Linear H₄³⁺ along a magnetic field of 4.7e9 T

Nuclei of charges 1, 1, 1 and 1 are fixed on the z axis at −0.45, −0.15, 0.15 and 0.45, at distances r₁, r₂, r₃ and r₄ from the electron. In atomic units the nonrelativistic electron has H = ½(p + A)² − 10000 − 1/r₁ − 1/r₂ − 1/r₃ − 1/r₄, with A = 10000(−y, x, 0), so B = 20000, and the lowest Landau level is at 0. In the 3D continuum, enclose E, the lowest level with L_z = −1.

Bounds, including those on constants and percentages, are rounded outwards (lower ones down, upper ones up), as are the least and greatest depths. Gaps and percentages come from the printed numbers.

A share 0.014 of p²/2 holds the united charge's level n = 2 at −2/0.014, and lowers the Landau level by 20000(1 − √0.986) ≈ 140.5, so E ≥ −284.

The Landau level n costs 20000n. Let Vₙ(z) be the attraction's element between levels 0 and n. A unit charge at the origin has V₀ = 100·[(1 − 2ζ²)g + 2ζ]/2, with ζ = 100·|z| and g = √π exp(ζ²) erfc ζ. That peaks at ½√(10000π) ≤ 88.7, where (Vₙ/V₀)² = 1/8, 3/64 and 25/1024 for n = 1, 2, 3, and falls as 1/|z| − 0.0001/|z|³. On n ≥ 1, a computed matrix norm gives 1/r ≤ 0.73n√B, so the attraction uses at most 4·0.73/√20000 ≤ 0.021 of those levels' cost. Completing the square on them puts E between the lowest levels of the 1D wells V₀ (of all the nuclei) and
  W = V₀ + Y/0.979,  Y = Σ Vₙχₙ over all n ≥ 1.
Freezing z gives χₙ = Vₙ/(20000n), and Schur's test allows the smoothed χₙ = (20000n + ½p_z²)⁻¹Vₙ. The table's Y is summed from unrounded Vₙ.
z | axial attraction | V₀ | V₁ | V₂ | frozen Y | smoothed Y
0 | 17.8 | 17.7 | 0.0426 | 3.3e-4 | 9.1e-8 | 9.2e-8
0.15 | ∞ | 96.9 | 31.3 | 19 | 0.066 | 0.048
0.3 | 16.9 | 16.8 | 0.0420 | 3.3e-4 | 8.8e-8 | 8.9e-8
0.45 | ∞ | 94.7 | 31.3 | 19 | 0.066 | 0.048
0.4525 | 406 | 90.8 | 27.7 | 16 | 0.048 | 0.039
0.455 | 206 | 83.3 | 21.7 | 11 | 0.028 | 0.025
0.46 | 106 | 68.1 | 12.3 | 4.6 | 0.0082 | 0.0092
0.47 | 55.8 | 47.4 | 4.22 | 0.91 | 9.1e-4 | 0.0012
0.5 | 25.4 | 24.7 | 0.482 | 0.029 | 1.2e-5 | 1.3e-5
0.65 | 9.16 | 9.15 | 0.00950 | 4.0e-5 | 4.5e-9 | 4.5e-9

The nodes of u″ = −q²u, q² = 2(depth + ε), count the levels below ε. Take ε = −42.5 with the frozen W's greatest depth in each step, and ε = −21.9 with V₀'s least. Start from u′(0) = 0, by symmetry, and carry q and u′/u unrounded.
z | greatest | q | final u′/u | least | q | final u′/u
0 to 0.09 | 25.1 | 5.90i | 2.87 | 17.7 | 2.90i | 0.739
0.09 to 0.13 | 50.1 | 3.90 | 2.02 | 25 | 2.49 | 0.476
0.13 to 0.14 | 70.6 | 7.50 | 1.43 | 49.9 | 7.48 | −0.0843
0.14 to 0.16 | 97.1 | 10.4 | −0.765 | 70.3 | 9.84 | −2.05
0.16 to 0.17 | 70.5 | 7.48 | −1.34 | 49.7 | 7.46 | −2.66
0.17 to 0.21 | 49.9 | 3.85 | −2.04 | 24.6 | 2.32 | −3.22
0.21 to 0.34 | 24.8 | 5.95i | 2.34 | 16.8 | 3.19i | −3.26
0.34 to 0.42 | 37 | 3.32i | 2.70 | 17.5 | 2.97i | −3.45
0.42 to 0.45 | 94.8 | 10.2 | −0.495 | 36.8 | 5.46 | −4.86
0.45 to 0.49 | 94.8 | 10.2 | −5.03 | 29.1 | 3.79 | −6.76
Beyond 0.49 the depths 29.3 and 0 add a node if u′/u < −5.14 and −6.62. With 0 and 1 nodes in z > 0, −42.5 ≤ E ≤ −21.9.

With fine steps, and χ₁ to χ_N smoothed and used in the trial f(z)(|0⟩ + Σχₙ|n⟩):
N | lower | upper | gap/binding | seconds
0 | −28.8830 | −28.8782 | 0.017% | 1
1 | −28.8827 | −28.8804 | 0.0080% | 1
3 | −28.8827 | −28.8808 | 0.0066% | 1
10 | −28.8827 | −28.8808 | 0.0066% | 1
40 | −28.8827 | −28.8808 | 0.0066% | 1
Relative gaps use the electron's binding energy at the best upper bound, 28.8808, or about 786 eV. The adiabatic approximation, which keeps V₀ alone, has its level between −28.8800 and −28.8782. So the fine steps account for a gap of at most 0.0063%, and that approximation misses between 0.0027% and 0.016% of the binding. The binding energy is overstated 9.8 times by the shared kinetic energy.

The adiabatic state has ⟨V₀⟩ ≈ 31.9 and √⟨z²⟩ ≈ 0.265 (uncertified), and rms distance from the axis √(4/20000) ≈ 0.0141.

At spacing R the nuclei repel with (13/3)/R:
R | E from | to | total from | to
0.075 | −62.102 | −62.098 | −4.325 | −4.320
0.15 | −43.792 | −43.789 | −14.904 | −14.900
0.225 | −34.464 | −34.461 | −15.205 | −15.201
0.3 | −28.883 | −28.880 | −14.439 | −14.435
0.45 | −22.646 | −22.644 | −13.017 | −13.014
0.6 | −19.397 | −19.394 | −12.175 | −12.171
1.2 | −15.296 | −15.294 | −11.685 | −11.682
So among equal spacings the total has a local minimum between R = 0.15 and 0.3. A lone H with L_z = −1 has its lowest level between −13.063 and −13.061, so at R = 0.225 the ion lies at least 2.13 below that and distant bare nuclei. The loss of a single nucleus isn't tested.